Quantum Max Cut on a graph with 8 vertices and 12 edges

On 8 qubits, hᵢⱼ = (1 − SWAPᵢⱼ)/2 projects on a singlet. Bound the top eigenvalue λ of Σ hᵢⱼ over the 12 edges 1–2, 1–4, 2–3, 2–8, 3–4, 3–8, 4–5, 4–6, 5–6, 5–8, 6–7, 7–8.

Bounds are rounded outwards (lower ones down, upper ones up). Percentages come from the printed bounds, and the share of λ that the matching achieves is rounded down.

Any state's score bounds λ from below. A maximum cut, {1,3,6,8} | {2,4,5,7}, misses 3–8, 4–5, and scores 10/2 as a product state. Singlets on the matching 1–2, 3–8, 4–5, 6–7 leave 1/4 on the other edges, and score 4 + 8/4 = 6.

From above, a star of d edges has Σh ≤ (d+1)/2, so the positive parts of 2⟨h⟩ − 1 form a fractional matching. Its dual, yᵢ + yⱼ ≥ 1 with y = 1 on {2,4,6,8} (0 elsewhere), gives λ ≤ (12 + 4)/2 = 8.

Squares of Hermitian operators are nonnegative, and expand by h² = h and {hᵢⱼ, hᵢₖ} = (hᵢⱼ + hᵢₖ − hⱼₖ)/2. Images are under (1 7)(2 6)(3 5)(4 8).
  (4 − 3h₁₂ − 2h₂₃ − h₂₈)² = 16 − 10.5h₁₂ − 8h₂₃ − 4.5h₂₈ − 3h₁₃ − 1.5h₁₈ − h₃₈, weight 12, 2 images
  (6 − 3(h₁₄ + h₃₄) − 2h₄₅ − h₄₆)² = 36 − 18(h₁₄ + h₃₄) − 13h₄₅ − 7h₄₆ − 4.5h₁₃ − 3(h₁₅ + h₃₅) − 1.5(h₁₆ + h₃₆) − h₅₆, weight 7, 2 images
  (3 − 2(h₂₃ + h₂₈ + h₃₈))² = 9 − 6(h₂₃ + h₂₈ + h₃₈), weight 4, 2 images
The weighted sum is ≥ 0, with constant 2×12×16 + 2×7×36 + 2×4×9 = 960. Dropping non-edges, each coefficient of −h should reach 127:
  1–2, 6–7: 12×10.5 = 126, short by 1 each
  1–4, 7–8: 7×18 = 126, short by 1 each
  2–3, 5–6: 12×8 + 7×1 + 4×6 = 127
  2–8, 4–6: 12×4.5 + 7×7 + 4×6 = 127
  3–4, 5–8: 7×18 = 126, short by 1 each
  3–8, 4–5: 12×1 + 7×13 + 4×6 = 127
Since h ≤ 1, λ ≤ (960 + 6)/127 < 7.6063.

Diagonalization certifies 7.12193 ≤ λ ≤ 7.12194. Measured from the lower end, the stars are 12% off and these squares 6.8%. At level k of a hierarchy, a semidefinite program finds the best sum of squares of degree-k polynomials in Paulis or swaps:
  Pauli level 1 (16 moments): λ ≤ 9.5565, 34% off
  swap level 1 (130 moments): λ ≤ 7.1630, 0.58% off
  Pauli level 2 (130 moments): λ ≤ 7.1274, 0.077% off
  swap level 1 plus products of two edges (330 moments, 0.2 s): λ ≤ 7.12194, <0.001% off

Uncertified ⟨h⟩ at swap level 1 (in brackets, the top eigenstate), for one edge of each symmetry class: 0.81 (0.80) on 1–2, 0.65 (0.67) on 1–4, 0.65 (0.67) on 2–3, 0.30 (0.26) on 2–8, 0.76 (0.77) on 3–4, 0.41 (0.39) on 3–8. The relaxation puts 4.009 on the 10 pairs within {1,2,3,4,8}, where a total spin ≥ 1/2 allows (5 − 1)(5 + 3)/8 = 4. That constraint with its symmetry images gives 7.1588, closing 10% of the gap.

Total spin 4 scores 0. For each lower total spin S, the top eigenvalue, and its bound from swap level 1 with ⟨hS²⟩ = S(S+1)⟨h⟩ imposed:
  S = 3, irrep [7,1], dimension 8 − 1 = 7: x/2 ≈ 2.866, where x² − 8x + 13 = 0; bound 2.878
  S = 2, irrep [6,2], dimension 28 − 8 = 20: 5.195; bound 5.261
  S = 1, irrep [5,3], dimension 56 − 28 = 28: 6.367; bound 6.573
  S = 0, irrep [4,4], dimension 70 − 56 = 14: 7.122; bound 7.143
Only S = 0 has a bound reaching λ.

By the printed squares alone, the matching achieves 6/7.6063 ≥ 78.8% of λ.